The transverse-field Ising model on an 8-site fragment of the face-centred cubic lattice, at Γ = 1

With Pauli matrices on 8 sites, H = C − Γ Σ Xᵢ and C = Σ J ZᵢZⱼ over 13 bonds:
J = 2 on 3–8, 5–8
J = 1 on 2–4, 2–6, 3–5, 4–6
J = −1 on 1–3, 1–5, 1–7, 3–7, 4–8, 5–7, 6–8
Bound the lowest energy E₀.

Bounds are rounded outwards (lower ones down, upper ones up), and the values g(b) are rounded down before they are summed. Errors come from the printed bounds.

C is least, −11, in 2 configurations, such as {1,2,3,5,7} down, which frustrates 3–5, 4–6. So −11 − 8×1 = −19 ≤ E₀ ≤ −11. Give each site half of its bonds' energy, of size at most ½Σ|J|. Xᵢ anticommutes with that, so E₀ ≥ −√(1² + 1²) − 4×√(1² + 1.5²) − 2×√(1² + 2.5²) − √(1² + 3²) ≥ −17.173. That ignores frustration. Sharing out only 0.55C, and bounding the rest by C's minimum, E₀ ≥ −0.45×11 − √(1² + 0.55²) − 4×√(1² + 0.825²) − 2×√(1² + 1.375²) − √(1² + 1.65²) ≥ −16.607.

No off-diagonal element is positive, so E₀ ≥ min Hψ/ψ over configurations, for any ψ > 0 (Barta). Take ψ = r^(C/2) with r = 0.72. If flipping site i raises C by 2bᵢ, then Hψ/ψ = Σ g(bᵢ) with g(b) = −b/2 − 0.72ᵇ, which is at least −3.14 at b = 6, −2.694 at 5, −2.269 at 4, −1.874 at 3, −1.519 at 2, −1.22 at 1, −1 at 0, −0.889 at −1, −0.93 at −2, −1.18 at −3, −1.722 at −4, −2.669 at −5, −4.179 at −6. The worst configuration at each value of C:
C | configurations | down spins of the worst | Hψ/ψ
−11 | 2 | {1,2,3,5,7} | g(6) + 4g(3) + g(2) + 2g(1) ≥ −14.595
−9 | 8 | {1…5,7} | g(4) + 5g(3) + g(0) + g(−1) ≥ −13.528
−7 | 4 | {1,3,5,7} | g(6) + 4g(3) + 2g(−1) + g(−2) ≥ −13.344
−5 | 12 | {1,2,3,5} | g(6) + g(2) + 5g(1) + g(−3) ≥ −11.939
−3 | 62 | {1…7} | 4g(3) + g(2) + g(−2) + 2g(−3) ≥ −12.305
−1 | 72 | {2,4} | 3g(3) + g(0) + 3g(−1) + g(−4) ≥ −11.011
1 | 24 | {4,6} | 2g(3) + g(2) + 4g(−1) + g(−6) ≥ −13.002
3 | 16 | {1,2,3,4,6,7} | g(5) + 2g(1) + 2g(−2) + 3g(−3) ≥ −10.534
5 | 30 | {2,4,6} | 2g(3) + 2g(−1) + g(−2) + 2g(−3) + g(−6) ≥ −12.995
7 | 16 | {1,2,4,7} | g(3) + g(0) + 3g(−1) + g(−4) + 2g(−5) ≥ −12.601
9 | 4 | {1,4,6,7} | g(2) + 4g(−1) + 2g(−5) + g(−6) ≥ −14.592
11 | 4 | {1,2,4,6} | g(1) + g(−2) + 5g(−3) + g(−6) ≥ −12.229
13 | 2 | {1,2,4,6,7} | 2g(−1) + g(−2) + 2g(−3) + 2g(−5) + g(−6) ≥ −14.585
So Barta's bound is E₀ ≥ −14.595.

The eigenvector certifies −12.96290 ≤ E₀ ≤ −12.96289. It has mean X ≈ 0.48, and weight ≈ 0.52 on the 2 minima of C. Optimized Barta and Rayleigh bounds, with sizes counted after symmetry, and errors from that upper end relative to the 1.96289 that it gains below −11:
  log ψ ∝ C (1 parameter): −14.591 (83%) and −12.627 (17%)
  a weight per bond (7 parameters): −13.376 (21%) and −12.750 (11%)
  + ZᵢZⱼ at distance 2 (10 parameters): −13.197 (12%) and −12.904 (3.0%)
  + all ZᵢZⱼ (13 parameters): −13.142 (9.1%) and −12.924 (2.0%)
  + any function of each bᵢ (20 parameters): −13.026 (3.2%) and −12.9533 (0.49%)
Minimizing ⟨H⟩ subject only to ⟨O†O⟩ ≥ 0 needs no enumeration. It gives −13.248 (15%; 44 moments) with O spanned by 1 and single Paulis, −13.248 (15%; 88 moments) with bond ZZ too and −12.974 (0.57%; 401 moments, 0.2 s) with all bond strings.

The two simple lower bounds at other fields, each retuned, with wC shared out among the sites and the rest bounded by C's minimum:
Γ | w | anticommutation ≥ | r | Barta ≥ | E₀ ≤
0.25 | 0.15 | −12.41 | 0.552 | −11.53 | −11.12
3 | 1 | −28.64 | 0.862 | −27.32 | −25.49
10 | 1 | −81.56 | 0.9523 | −81.14 | −80.45